Covering a molecule with small reduced density matrices: one C=N bond and one C–N σ bond of guanidine with its C–N4–H9 angle at 125°

Guanidine (CH₅N₃, SMILES NC(N)=N, with its heavy atoms numbered from the left), with its C–N4–H9 angle set to 125°. Bond lengths in Å: N1–C 1.39; C–N4 1.27. We keep 6 electrons in 6 localized RHF/cc-pVDZ orbitals, and freeze the other 26. Filled in the mean field: 1 = σ(C–N4), 2 = σ(N1–C), 3 = π(C–N4). Empty: 4 = π*(C–N4), 5 = σ*(N1–C), 6 = σ*(C–N4).

H = Σ h_pq E_pq + ½ Σ (pq|rs)(E_pq E_rs − δ_qr E_ps), where E_pq = a_p†a_q + b_p†b_q, and a and b annihilate up and down electrons. Our bounds are for this finite model, defined by these rounded integrals, with h_pq = h_qp, (pq|rs) = (qp|rs) = (rs|pq) and all others zero. Repulsion integrals under 10 were replaced by their mean field. All energies are in millihartree.
h11 = −3740, h22 = −3198, h33 = −2710, h44 = −2385, h55 = −2126, h66 = −2282, h12 = −95, h15 = 4, h16 = −16, h23 = −9, h25 = 262, h26 = −68, h34 = −68, h45 = −15, h46 = 2, h56 = 77
(11|11) = 834, (11|22) = 404, (11|33) = 582, (11|44) = 531, (11|55) = 453, (11|66) = 743, (22|22) = 794, (22|33) = 335, (22|44) = 444, (22|55) = 701, (22|66) = 426, (33|33) = 536, (33|44) = 468, (33|55) = 364, (33|66) = 557, (44|44) = 513, (44|55) = 473, (44|66) = 540, (55|55) = 685, (55|66) = 474, (66|66) = 724
(13|13) = 74, (14|14) = 25, (15|15) = 19, (16|16) = 163, (24|24) = 20, (25|25) = 165, (26|26) = 16, (34|34) = 123, (36|36) = 32, (45|45) = 31, (46|46) = 41, (56|56) = 29
(11|15) = 23, (11|16) = −41, (11|25) = −95, (11|26) = 29, (11|34) = −21, (22|15) = −30, (22|16) = 82, (22|25) = 41, (22|26) = −17, (22|34) = 93, (33|15) = 11, (33|16) = −58, (33|25) = −62, (33|26) = 19, (33|34) = −65, (44|16) = 26, (44|25) = −78, (44|34) = 31, (55|15) = −18, (55|16) = 89, (55|26) = −13, (55|34) = 93, (66|15) = 19, (66|16) = −35, (66|25) = −101, (66|26) = 20, (66|34) = −19
(12|15) = −10, (12|16) = 12, (12|25) = −11, (12|56) = −12, (13|24) = 14, (13|36) = −10, (13|45) = −14, (13|46) = 48, (14|36) = 26, (14|45) = −11, (14|46) = 11, (15|56) = 18, (16|25) = −33, (16|34) = 108, (16|56) = 14, (23|24) = 11, (23|45) = −13, (24|35) = −12, (24|45) = −20, (24|46) = 12, (25|34) = −28, (25|56) = −12, (26|56) = −18, (34|56) = 11, (35|45) = 15, (45|46) = −13

We want to raise a lower bound on the energy E of the lowest singlet by treating small clusters of orbitals exactly. Which clusters should they be, and how much does it matter that they agree where they overlap? The variational 2-RDM (two-electron reduced density matrix) lower bound, or bootstrap, is a semidefinite program. Its unknowns are the one- and two-body moments (expectation values), and it minimizes ⟨H⟩ under conditions that the true state meets. The moments that it finds, the minimizer, need not be those of any state. They can be taken real, and averaged over spin rotations. We start with the sum rules ⟨N⟩ = 6, ⟨E_pq N⟩ = 6⟨E_pq⟩ and ⟨S²⟩ = 0, and with ⟨O†O⟩ ≥ 0 for every O that removes two electrons (the P condition), adds two (Q) or moves one (G). At each step we try several further conditions, and keep the cheapest that gains at least half as much as the best.

For orbital 1, say, α1 = a1†a1, β1 = b1†b1, α1′ = 1 − α1, n1 = E11, m1 = 2 − n1, S1 is its spin, and z1, s1 and d1 project on zero, single and double occupation. A configuration lists the number of electrons in each orbital. The upper bound comes from a trial state, here the lowest singlet eigenvector, at −12051.920. Its main configurations, with their weights rounded down, are 222000 96.5%, 220200 1.5%, 121101 0.71%, 202020 0.48%, 022002 0.26%, 221100 0.20%. Numbers are computed in floating point unless they are called proved. Proved bounds are rounded outwards. Unproved energies and gains can be off by 1 in their last digit, as we round them so that they add up. Working uses the printed numbers, an expectation value given without working uses the unrounded moments, and a 0 may be a small number rounded.

Step 1. P, Q and G give −12055.811, which leaves a gap of 3.891. We show a few of the moments, rounded, in units of 10⁻⁵. We mostly pick ones that differ a lot from the trial state's, or that a test below depends on.
moment | meaning | trial state | minimizer
d5 | σ*(N1–C) doubly occupied | 504 | 629
z2 | σ(N1–C) empty | 509 | 618
m2m3 | holes in σ(N1–C) times holes in π(C–N4) | 120 | 915
m2n4 | holes in σ(N1–C) times electrons in π*(C–N4) | 149 | 1012
S2·S3 | spin correlation of σ(N1–C) and π(C–N4) | −48 | −132
E32E54 | electrons from σ(N1–C) to π(C–N4) and from π*(C–N4) to σ*(N1–C) | 1146 | 2130
E41E63 | electrons from σ(C–N4) to π*(C–N4) and from π(C–N4) to σ*(C–N4) | 1898 | 309
Against the trial state, the minimizer changes the terms of H that move no electrons by +5.29. Among the others, it saves most on moving two electrons from σ(C–N4) and π(C–N4) to π*(C–N4) and σ*(C–N4) (−1.97), then a pair from π(C–N4) to π*(C–N4) (−1.42), then a pair from σ(N1–C) to σ*(N1–C) (−1.16).
With K = n4 + n5 + n6 electrons excited, ⟨K(K − 1)⟩/⟨K⟩ would be 1 for double excitations alone. It is 1.01 in the trial state and 1.42 in the minimizer, whose excitations come in larger bunches.

Erdahl's T1 condition is ⟨O†O + OO†⟩ ≥ 0 for any sum O of products of three annihilators. The three-body terms cancel. T2 is like T1, but for products of a creator followed by two annihilators. The negative eigenvalues of the whole T1 matrix, over spin orbitals, add up to −6938 in those units, with most weight on products of the orbitals 245 (13%), 136 (10%), 235 (7%) and 346 (4%). Those of T2 add up to −34606, led by 3†25 (4%), 4†34 (3%), 2†24 (3%) and 5†25 (3%).

To find the numbered tests, we scan thousands of simple inequalities at the minimizer, and pick a few that it breaks, favouring short ones with a large estimated gain.

(1) This tests the amplitude for moving two electrons from σ(N1–C) and π*(C–N4) to π(C–N4) and σ*(N1–C) with the T2 operators u = b5†a2a5 and v = b4†a3a5, writing (u,v) for ⟨u†v + vu†⟩.
(u,u) = ⟨α2α5β5′ + α2′α5′β5⟩ = ⟨α5 − α2′α5 + α2′β5 − α5β5⟩ = 644 − 629 + 631 − 629 = 17
(v,v) = ⟨α3β4′α5 + α3′β4α5′⟩ = ⟨α5 + α3′β4 − α3′α5 − β4α5⟩ = 644 + 1939 − 162 − 225 = 2196
(u,v) = ⟨−a3†b5†b4a2⟩ = −540
For O = 5u + v, (O,O) = 25(17) + 2196 + 10(−540) = −2779, which is impossible. The trial state gives 574.

(2) X = α2′ + α3′ − β2′ takes integer values, so X(X − 1) ≥ 0.
⟨½X(X − 1)⟩ = ⟨β2′ − α2′β2′ + α2′α3′ − β2′α3′⟩ = 644 − 618 + 185 − 273 = −62, which is impossible. The trial state gives 21.9.

We can ask that a few orbitals have a positive reduced density matrix, with only the electron numbers and spins that the other orbitals can complete. Its higher moments are new unknowns, shared with any other condition on those orbitals.
A condition's cost is its number of Lagrange multipliers: one for an equation or inequality, and r(r + 1)/2 for each spin block with r rows, which makes 2034 for P, Q and G. Its least eigenvalue is that of its matrix at the current minimizer, in the moments' units, with a row for each distinct product of operators. Its gain is the rise in the bound when we add it and solve again. A density matrix has a row for each allowed state. Higher moments are chosen to make the least eigenvalue as large as possible, even where kept conditions share them.
We rank the small sets of orbitals by an estimate of their gain, and try the leading ones and a few others. Once we have kept two sets of four orbitals, we rank only sets of three, and try a set of four only if a test points to it or it was a runner-up in the last step.
condition | cost | least eigenvalue | gain
density matrix of {2,3} | 15 | −15 | 0.150
density matrix of {1,4,6} | 105 | −9.1 | 0.608
density matrix of {2,3,5} | 105 | −14 | 0.930
density matrix of {2,4,5} | 105 | −7.3 | 0.902
density matrix of {1,3,4,6} | 860 | −6.7 | 1.312
density matrix of {2,3,4,5} | 860 | −7.3 | 2.007
We keep the density matrix of {2,3,4,5}, and the gap falls to 1.884.

T2′ extends T2 by letting each of its two squares add its own single annihilators, on any of the same orbitals, to O. Braces limit O to some orbitals. Doublet or quartet limits O to that spin. An independent density matrix keeps its higher moments to itself, which matters only if it has two or more orbitals in common with another. Three-positivity is ⟨O†O⟩ ≥ 0 for every O with terms of degree one and three, with the three-body moments as new unknowns.
How much of that density matrix was needed? Each of these follows from it, and is tried in its place.
condition | cost | least eigenvalue | gain | part of its gain
T1 on {2,3,4,5} | 220 | −198 | 1.283 | 64%
quartet T2 on {2,3,4,5} | 300 | −169 | 1.635 | 81%
density matrices of {2,3,4}, {2,3,5}, {2,4,5} and {3,4,5} | 420 | −14 | 1.184 | 59%
independent density matrices of {2,3,4}, {2,3,5}, {2,4,5} and {3,4,5} | 420 | – | 1.172 | 58%
T2′ on {2,3,4,5} | 2928 | −302 | 1.734 | 86%
T1 on {2,3,4,5} plus T2′ on {2,3,4,5} | 3148 | – | 1.743 | 87%
three-positivity on {2,3,4,5} | 5732 | −325 | 1.990 | 99%

Step 2. The unit is now 10⁻⁴.
moment | meaning | trial state | minimizer
d6 | σ*(C–N4) doubly occupied | 31 | 38
m1m2 | holes in σ(C–N4) times holes in σ(N1–C) | 6 | 61
m2n6 | holes in σ(N1–C) times electrons in σ*(C–N4) | 7 | 60
S1·S4 | spin correlation of σ(C–N4) and π*(C–N4) | 17 | 26
E43² | a pair from π(C–N4) to π*(C–N4) | −2479 | −2571
⟨K(K − 1)⟩/⟨K⟩ is 1.28, against 1.01 in the trial state.

(3) The spin of π*(C–N4) can couple to σ(C–N4) only while that holds one electron, and S1·S4 is −¾ in a singlet and ¼ in a triplet. So S1·S4 ≤ ¼ s1.
⟨¼ s1 − S1·S4⟩ = ¼(78) − 26 = −6.5, which is impossible. The trial state gives 2.3.

(4) The spin of σ*(C–N4) can't pair fully with σ(C–N4) and π*(C–N4) at once. They have spin j ≤ 1, and its product with a spin ½ is at least −(j + 1)/2. So S6·(S1 + S4) ≥ −s6.
⟨s6 + S1·S6 + S4·S6⟩ = 68 + (−47) + (−31) = −10, which is impossible. The trial state gives 2.7.

condition | cost | least eigenvalue | gain if independent | gain
density matrix of {1,4} | 15 | −3.0 | – | 0.040
density matrix of {1,3,4} | 105 | −1.3 | 0.111 | 0.111
density matrix of {1,3,6} | 105 | −0.66 | – | 0.231
density matrix of {1,4,6} | 105 | −0.91 | – | 0.235
density matrix of {1,2,5,6} | 860 | −0.47 | 0.672 | 0.674
density matrix of {1,3,4,6} | 860 | −0.64 | 0.617 | 0.623
We keep the density matrix of {1,2,5,6}, and the gap falls to 1.210.

Step 3. The unit is now 10⁻⁵.
moment | meaning | trial state | minimizer
d6 | σ*(C–N4) doubly occupied | 308 | 350
n4 | electrons in π*(C–N4) | 4216 | 4493
m3n4 | holes in π(C–N4) times electrons in π*(C–N4) | 7365 | 8069
S3·S6 | spin correlation of π(C–N4) and σ*(C–N4) | 171 | 195
E61² | a pair from σ(C–N4) to σ*(C–N4) | −10485 | −11038

The negative eigenvalues of T1 add up to −1666, led by 346 (13%), 134 (13%), 146 (9%) and 136 (8%). Those of T2 add up to −8263, led by 3†34 (6%), 4†34 (6%), 1†34 (5%) and 4†16 (5%).

(5) W = 3 S1·S6 − 5 S3·S6 vanishes unless σ*(C–N4) has an unpaired electron. If only orbital 1 has one too, W ≥ −9/4, and if only 3 has, W ≥ −5/4. If both have, W is −½ in the quartet and −3 or 4 in the doublets. So W ≥ −3 s6.
⟨3 s6 + 3 S1·S6 − 5 S3·S6⟩ = 3(742) + 3(−466) − 5(195) = −147, which is impossible. The trial state gives 81.

condition | cost | least eigenvalue | gain if independent | gain
density matrix of {1,2,4} | 105 | −0.42 | 0.000 | 0.000
density matrix of {1,3,6} | 105 | −3.9 | 0.147 | 0.204
density matrix of {1,4,6} | 105 | −4.6 | 0.182 | 0.208
density matrix of {3,4,6} | 105 | −6.8 | 0.144 | 0.154
density matrix of {1,3,4,6} | 860 | −6.9 | 0.672 | 0.695
We keep the density matrix of {1,3,4,6}, and the gap falls to 0.515.

In one more step we solve with 3 conditions, but the one that we would keep narrows the gap by under 1%. We stop without it.

These three additions cost 2580. Leaving out each addition in turn would lose 0.614, 0.746 and 0.695. For comparison, P, Q and G would leave 1.750 with the density matrices of all triples at a cost of 2100, or 0.552 with all of T1 at a cost of 2695, or 0.067 with all of T2′ at a cost of 30201.

For the conditions that we kept, the Lagrange multipliers write H as a constant plus terms with nonnegative expectation values (a sum-of-squares certificate, too long to print). Rounding them and the trial state, checking in exact arithmetic and rounding the result outwards proves −12052.436 ≤ E ≤ −12051.919.
Evaluating the certificate in the trial state shows where the remaining gap is, rounded so as to add up: 0.023 in P, 0.020 in Q, 0.369 in G, 0.033 in the density matrix of {2,3,4,5}, 0.042 in the density matrix of {1,2,5,6} and 0.028 in the density matrix of {1,3,4,6}.